3-state Potts model on the breathing kagome lattice, with J₁, J₂, J₄ and J₄′

The infinite breathing kagome lattice has sites (0,0), (2,0), (0,2), repeated with periods (5,0) and (0,5), with metric R² = x² + xy + y². Each site has one of 3 colours s, and H = Σ J δ(sᵢ, sⱼ), counting each pair once, with couplings labelled by symmetry class.

class | R² | example | pairs per site
1 | 4 | (0,0) to (2,0) | 1
2 | 9 | (−3,0) to (0,0) | 1
4 | 25 | (0,0) to (5,0) | 2
4′ | 25 | (0,2) to (5,2) | 1

Bound the ground-state energy per site, E₀, for (J₁, J₂, J₄, J₄′) = (3, 2, 2, −2), (3, 3, 1, −1), (10, 2, −1, 3) and (3, −1, 1, −1).

With spatial averages P = ⟨δ(sᵢ, sⱼ)⟩, the energy per site is E = J₁P₁ + J₂P₂ + 2J₄P₄ + J₄′P₄′. An inequality that holds in every state of a small cluster can be averaged over all the cluster's symmetry images. That makes it a linear constraint on these moments in any configuration, periodic or not. Below, a, b, c, … are the values on a cluster's sites, in order, and brackets give the classes of their pairs. Each step adds a constraint that the last optimum violates, and minimizes E again. The steps were picked from a wider search, with the final certificate known.

For (3, 2, 2, −2), E = 3P₁ + 2P₂ + 4P₄ − 2P₄′. Term by term, E ≥ −2 at the moments (P₁, P₂, P₄, P₄′) = (0, 0, 0, 1).
On the 5-site cluster a (0,0), b (2,0), c (5,0), d (5,2), e (2,5) [ab, cd in class 1; bc, de in 2; bd, ce in a further class 3, with R² = 19; ac in 4; be in 4′; ad, ae in a further class 5, with R² = 39], weights 1, 2, 2, 1, −1 give ⟨Σ N²⟩ = 11 + 8P₁ + 6P₂ + 4P₄ − 4P₄′ ≥ 4+4+1, or L₁ = 1 + 4P₁ + 3P₂ + 2P₄ − 2P₄′ ≥ 0. Here N is the total weight of the sites of one colour, and 3 integers with a given sum have the least Σ N² when as equal as possible. It was −1 at the last optimum; now linear programming gives E ≥ −4/3 at (0, 1/3, 0, 1).
On the 4-site cluster a (5,2), b (2,5), c (2,0), d (0,2) [cd in 1; ab in 2; bc, da in 4′], one of a = b, b = c, c ≠ d, d = a must fail. Their failure rates obey (1 − P₂) + 2(1 − P₄′) + (P₁) ≥ 1, or L₂ = 2 + P₁ − P₂ − 2P₄′ ≥ 0. It was −1/3; now E ≥ −9/7 at (1/7, 1/7, 0, 1).
On a (0,−5), b (−5,0), c (−3,0), d (0,0), e (2,0), f (0,2) [bc, de, df, ef in 1; cd in 2; ac, cf in 3; ad, bd, ce in 4; ab in 4′; ae, bf in 5; af, be in a further class 6′, with R² = 49], weights −1, 1, 1, 1, 1, 1 give ⟨Σ N²⟩ = 6 + 8P₁ + 2P₂ + 2P₄ − 2P₄′ ≥ 4+1+1, or L₃ = 4P₁ + P₂ + P₄ − P₄′ ≥ 0. It was −2/7; now E ≥ −5/4 at (1/4, 0, 0, 1).
On a (2,−5), b (0,−3), c (0,0), d (2,0), e (5,0) [ab, cd in 1; bc, de in 2; ac, bd in 3; ce in 4; ad in 4′; ae, be in a further class 6, with R² = 49], weights −1, 1, 2, 2, 1 give ⟨Σ N²⟩ = 11 + 6P₁ + 8P₂ + 4P₄ − 4P₄′ ≥ 4+4+1, or L₄ = 1 + 3P₁ + 4P₂ + 2P₄ − 2P₄′ ≥ 0. It was −1/4; now E ≥ −15/13 at (3/13, 1/13, 0, 1).
On a (0,−3), b (−3,0), c (0,0), d (2,0), e (5,0), f (0,5) [cd in 1; ab, ac, bc, de in 2; ad, df in 3; bd, ce, cf in 4; ef in 4′; ae, bf in 6; af, be in a further class 7, with R² = 64], weights 1, 1, 1, 1, 1, −1 give ⟨Σ N²⟩ = 6 + 2P₁ + 8P₂ + 2P₄ − 2P₄′ ≥ 4+1+1, or L₅ = P₁ + 4P₂ + P₄ − P₄′ ≥ 0. It was −6/13; now E ≥ −1 at (1/5, 1/5, 0, 1).
On a (0,−3), b (−5,0), c (0,0), d (−5,2), e (0,2), with [ab] for δ(a, b), add these lines, whose means follow the arrows:
  2[ce] + [bd] → 3P₁
  [ac] → P₂
  [ae] + [bc] → 2P₄
  −2[de] → −2P₄′
  [ab] − [cd] → 0, in class 3
Over 3⁵ states the least sum is −1, so L₆ = 1 + 3P₁ + P₂ + 2P₄ − 2P₄′ ≥ 0. It was −1/5; now E ≥ −5/6 at (1/6, 1/6, 0, 5/6).
On a (0,−3), b (5,−3), c (−3,0), d (0,0), e (2,0), f (0,2), add:
  [de] + [df] + [ef] → 3P₁
  2[ad] + [ac] + [be] + [cd] → 5P₂
  [af] + [ce] → 2P₄
  −2[ab] → −2P₄′
  [cf] − [bd] → 0, in class 3
Over 3⁶ states the least sum is 0, so L₇ = 3P₁ + 5P₂ + 2P₄ − 2P₄′ ≥ 0. It was −1/3; now E ≥ −3/4 at (3/20, 1/4, 0, 17/20).
The certificate is E + 3/4 = (3/4)L₆ + (1/4)L₇ + 2P₄, in which no term is negative. From above, a search of periodic cells suggests colour 1 at (0,0), (0,2), (5,2), (5,5); colour 2 at (0,−3), (5,−3), (−3,0), (−3,5); otherwise colour 3, with periods (10,0), (0,10) (12-site cell). Per cell 3 of 12, 3 of 12, 0 of 24 and 12 of 12 pairs are alike, and the moments are (1/4, 1/4, 0, 1), so E₀ = −3/4.
Relative to the ordering energy (a uniformly random configuration’s energy minus this one’s), 7/3 + 3/4 = 37/12, the gap went 41%, 19%, 17%, 16%, 13%, 8.1%, 2.7%, 0, and dropping one constraint reopens it to 2.7% (L₆) or 2.7% (L₇). The simpler choice of colour 1 where x − y ≡ 0, 7, 8 mod 15; colour 2 for 5, 12, 13; otherwise colour 3 (9-site cell) has moments (0, 0, 0, 0), so the certificate's nonzero term is L₆ = 1, and it lies (3/4)·1 = 3/4 above the lower bound.

For (3, 3, 1, −1), E = 3P₁ + 3P₂ + 2P₄ − P₄′. With L₁ to L₇, E ≥ 0 at (0, 0, 0, 0).
The certificate is E = (1/2)L₇ + (3/2)P₁ + (1/2)P₂ + P₄. Take colour 1 where x − y ≡ 0, 7, 8 mod 15; colour 2 for 5, 12, 13; otherwise colour 3 (9-site cell). Per cell 0 of 9, 0 of 9, 0 of 18 and 0 of 9 pairs are alike, which matches the optimum, so E₀ = 0.
For general couplings the multipliers are −J₄′/2 on L₇, (2J₁ + 3J₄′)/2 on P₁, (2J₂ + 5J₄′)/2 on P₂ and 2J₄ + J₄′ on P₄. Varying J₂ alone, the proof holds for J₂ ≥ 5/2.

For (10, 2, −1, 3), E = 10P₁ + 2P₂ − 2P₄ + 3P₄′. With L₁ to L₇, E ≥ −2 at (0, 0, 1, 0).
On (0,0), (5,0), (0,5) [ab, ac in 4; bc in 4′], weights −1, 1, 1 give ⟨Σ N²⟩ = 3 − 4P₄ + 2P₄′ ≥ 1, or L₈ = 1 − 2P₄ + P₄′ ≥ 0. It was −1; now E ≥ −1 at (0, 0, 1/2, 0).
On a (0,0), b (2,0), c (5,0), d (0,2), e (5,2), f (0,5), g (2,5), add:
  3([ab] + [ad] + [bd]) + 2([ce] + [fg]) → 13P₁
  2[eg] − ([bc] + [df]) → 0, in class 2
  −3([ac] + [af]) → −6P₄
  3[cf] + 2([bg] + [de]) → 7P₄′
  [be] + [cg] + [dg] + [ef] − 2([bf] + [cd]) → 0, in class 3
Over 3⁷ states the least sum is −2, so L₉ = 2 + 13P₁ − 6P₄ + 7P₄′ ≥ 0. It was −1; now E ≥ −2/3 at (0, 0, 1/3, 0).
The certificate is E + 2/3 = (1/3)L₉ + (17/3)P₁ + 2P₂ + (2/3)P₄′. Take colour 1 where x − y ≡ 2, 3, 12, 13 mod 20; colour 2 for 0, 7, 8, 15; otherwise colour 3 (12-site cell). Per cell 0 of 12, 0 of 12, 8 of 24 and 0 of 12 pairs are alike, which matches the optimum, so E₀ = −2/3.
Relative to the ordering energy, 13/3 + 2/3 = 5, the gap went 27%, 6.7%, 0, and dropping one constraint reopens it to 6.7% (L₉). For general couplings the multipliers are −J₄/3 on L₉, (3J₁ + 13J₄)/3 on P₁, J₂ on P₂ and (7J₄ + 3J₄′)/3 on P₄′. Varying J₂ alone, the proof holds for J₂ ≥ 0.

For (3, −1, 1, −1), E = 3P₁ − P₂ + 2P₄ − P₄′. With L₁ to L₉, E ≥ −3/2 at (0, 1, 0, 1/2).
On a (0,2), b (0,5), c (5,0), d (2,0) [da in 1; ab, cd in 2; bc in 4′], one of a = b, b = c, c = d, d ≠ a must fail. Their failure rates obey 2(1 − P₂) + (1 − P₄′) + (P₁) ≥ 1, or L₁₀ = 2 + P₁ − 2P₂ − P₄′ ≥ 0. It was −1/2; now E ≥ −4/3 at (0, 2/3, 0, 2/3).
On (2,0), (5,0), (0,5) [ab in 2; ac in 3; bc in 4′], weights 1, −1, 1 give ⟨Σ N²⟩ = 3 − 2P₂ − 2P₄′ + 2P₃ ≥ 1, or 1 − P₂ − P₄′ + P₃ ≥ 0. On (0,−5), (−5,0), (2,0) [ab in 4′; ac in 5; bc in 6′], weights 1, −1, 1 give ⟨Σ N²⟩ = 3 − 2P₄′ + 2P₅ − 2P₆′ ≥ 1, or 1 − P₄′ + P₅ − P₆′ ≥ 0. On a (0,0), b (2,0), c (0,2), d (5,2) [ab, ac, bc in 1; bd in 3; cd in 4′; ad in 5], weights 1, 1, 1, −1 give ⟨Σ N²⟩ = 4 + 6P₁ − 2P₄′ − 2P₃ − 2P₅ ≥ 1+1, or 1 + 3P₁ − P₄′ − P₃ − P₅ ≥ 0. On a (−5,0), b (0,0), c (2,0), d (0,2) [bc, bd, cd in 1; ab in 4; ad in 5; ac in 6′], unit weights give ⟨Σ N²⟩ = 4 + 6P₁ + 2P₄ + 2P₅ + 2P₆′ ≥ 4+1+1, or −1 + 3P₁ + P₄ + P₅ + P₆′ ≥ 0. Adding these four with weights 2, 1, 2 and 1 cancels P₃, P₅ and P₆′ and leaves L₁₁ = 4 + 9P₁ − 2P₂ + P₄ − 5P₄′ ≥ 0. It was −2/3; now E ≥ −5/4 at (0, 3/4, 0, 1/2).
The certificate is E + 5/4 = (3/8)L₁₀ + (1/8)L₁₁ + (3/2)P₁ + (15/8)P₄. Take colour 1 at (0,−3), (5,−3), (−3,0), (0,0); colour 2 at (2,0), (5,2), (2,5), (5,5); otherwise colour 3, with periods (10,0), (0,10) (12-site cell). Per cell 0 of 12, 9 of 12, 0 of 24 and 6 of 12 pairs are alike, which matches the optimum, so E₀ = −5/4.
Relative to the ordering energy, 1 + 5/4 = 9/4, the gap went 11%, 3.7%, 0, and dropping one constraint reopens it to 6.7% (L₁₀) or 3.7% (L₁₁). As P₄′ = 1/2 + (1/4)L₁₀ − (1/4)L₁₁ + 2P₁ + (1/4)P₄, any configuration within ε of E₀ has 1/2 − 2ε ≤ P₄′ ≤ 1/2 + (4/3)ε.

The searches whose results were kept took 0.4 s.